Building a superpotential for the Gaussian well, one function at a time

In the continuum in three dimensions, H = −∇² + V(r) (ħ = 1, mass ½), with V(r) = −10e^(−r²). Bound the lowest level E with ℓ = 0 by factorizing H. Errors are relative to the binding energy.

Bounds are rounded outwards (lower ones down, upper ones up). Errors come from the printed numbers, unless stated otherwise.

For ℓ = 0 and any φ(r), let A = d/dr − 1/r + φ. On reduced radial functions H = A†A + L, where L = V + φ′ + 2φ/r − φ², so E ≥ inf L (Barta), as A†A ≥ 0. If the solution of Au = 0 has a finite norm and energy, it gives the upper bound ⟨L⟩. Maximizing inf L is a convex problem. Of 27 candidate terms, each step adds the one that does best and can be rounded and proved in interval arithmetic, with near ties going to the shorter formula. A few of the others, picked by rank, are compared with it, using unrounded and uncertified optima. The tables give each step's bounds, L at a few radii, and the time to round and prove the lower bound. Errors are measured from the middle of the node count's interval.

1. Alone, r e^(−0.25r²) leaves an error of 8.1%. Using r e^(−0.5r) instead would make it 1.6 times as large, and using r/(4 + r²) instead would make it 3.6 times as large. With φ = 2.42r e^(−0.25r²), L = 7.26e^(−0.25r²) − 1.21r²e^(−0.25r²) − 5.8564r²e^(−0.5r²) − 10e^(−r²) ≥ −2.75, tightest at r ≈ 0 and 1.6.
2. Adding r e^(−r²) removes 81% of the error. That gain would be 99.8% as large with r/(1 + r²), 68% with 1/(2 + r) and 45% with 1/r. With φ = 2.26r e^(−0.25r²) + 0.213r e^(−r²), L = 6.78e^(−0.25r²) − 1.13r²e^(−0.25r²) − 5.1076r²e^(−0.5r²) − 9.361e^(−r²) − 0.426r²e^(−r²) − 0.96276r²e^(−1.25r²) − 0.045369r²e^(−2r²) ≥ −2.582, tightest at r ≈ 0 and 1.1.
3. Adding r/(4 + r²) removes 52% of the error. That gain would be 95% as large with r/√(4 + r²), under 1% with e^(−r) and under 1% with 1/r. With φ = 1.3r e^(−0.25r²) + 0.25r e^(−r²) + 3.78r/(4 + r²), L = 11.34/(4 + r²) − 21.8484r²/(4 + r²)² + 3.9e^(−0.25r²) − 0.65r²e^(−0.25r²) − 9.828r²e^(−0.25r²)/(4 + r²) − 1.69r²e^(−0.5r²) − 9.25e^(−r²) − 0.5r²e^(−r²) − 1.89r²e^(−r²)/(4 + r²) − 0.65r²e^(−1.25r²) − 0.0625r²e^(−2r²) ≥ −2.562, tightest at r ≈ 0.67 and 1.5.
4. Adding r/√(1 + r²) removes 48% of the error. That gain would be 93% as large with r/(1 + r²). With φ = 0.8r e^(−0.25r²) + 0.38r e^(−r²) + 7.72r/(4 + r²) − 0.6275r/√(1 + r²), φ′ = 0.4(2 − r²)e^(−0.25r²) + 0.38(1 − 2r²)e^(−r²) − 7.72(2 + r)(r − 2)/(4 + r²)² − 0.6275/(1 + r²)^(3/2) and L ≥ −2.553, tightest at r ≈ 0, 0.75 and 1.6.
5. Adding r e^(−4r²) removes 41% of the error. That gain would be 79% as large with r/√(0.25 + r²). With φ = 0.4r e^(−0.25r²) + 0.537r e^(−r²) + 12.4r/(4 + r²) − 1.5912r/√(1 + r²) + 0.038r e^(−4r²), φ′ = 0.2(2 − r²)e^(−0.25r²) + 0.537(1 − 2r²)e^(−r²) − 12.4(2 + r)(r − 2)/(4 + r²)² − 1.5912/(1 + r²)^(3/2) + 0.038(1 − 8r²)e^(−4r²) and L ≥ −2.5491, tightest at r ≈ 0.31 and 1.7.

A validated node count gives −2.54341 < E < −2.54340.
step | lower | error | upper | error | L(0.1) | L(0.45) | L(0.79) | L(1.3) | L(2) | time
1 | −2.75 | 8.1% | u ∉ L² | – | −2.73 | −2.57 | −2.47 | −2.68 | −2.46 | 20 ms
2 | −2.582 | 1.5% | u ∉ L² | – | −2.581 | −2.580 | −2.577 | −2.575 | −2.162 | 60 ms
3 | −2.562 | 0.73% | −2.5376 | 0.23% | −2.518 | −2.551 | −2.559 | −2.554 | −2.433 | 90 ms
4 | −2.553 | 0.38% | u ∉ L² | – | −2.5516 | −2.5480 | −2.5528 | −2.5433 | −2.4970 | 0.2 s
5 | −2.5491 | 0.22% | u ∉ L² | – | −2.5487 | −2.5488 | −2.5489 | −2.5438 | −2.5138 | 0.6 s

Refitting without one term multiplies the final unrounded error by 3.2 (r e^(−0.25r²)), 3.5 (r e^(−r²)), 2.9 (r/(4 + r²)), 2.2 (r/√(1 + r²)) and 1.7 (r e^(−4r²)). At step 3 the dual optimum (uncertified), the lowest-energy distribution that these terms can't rule out, puts probabilities 0.726 and 0.274 at r ≈ 0.633 and 1.53. Its ⟨r⟩ ≈ 0.879 and ⟨V⟩ ≈ −5.13 compare with the true 0.858 and −5.16.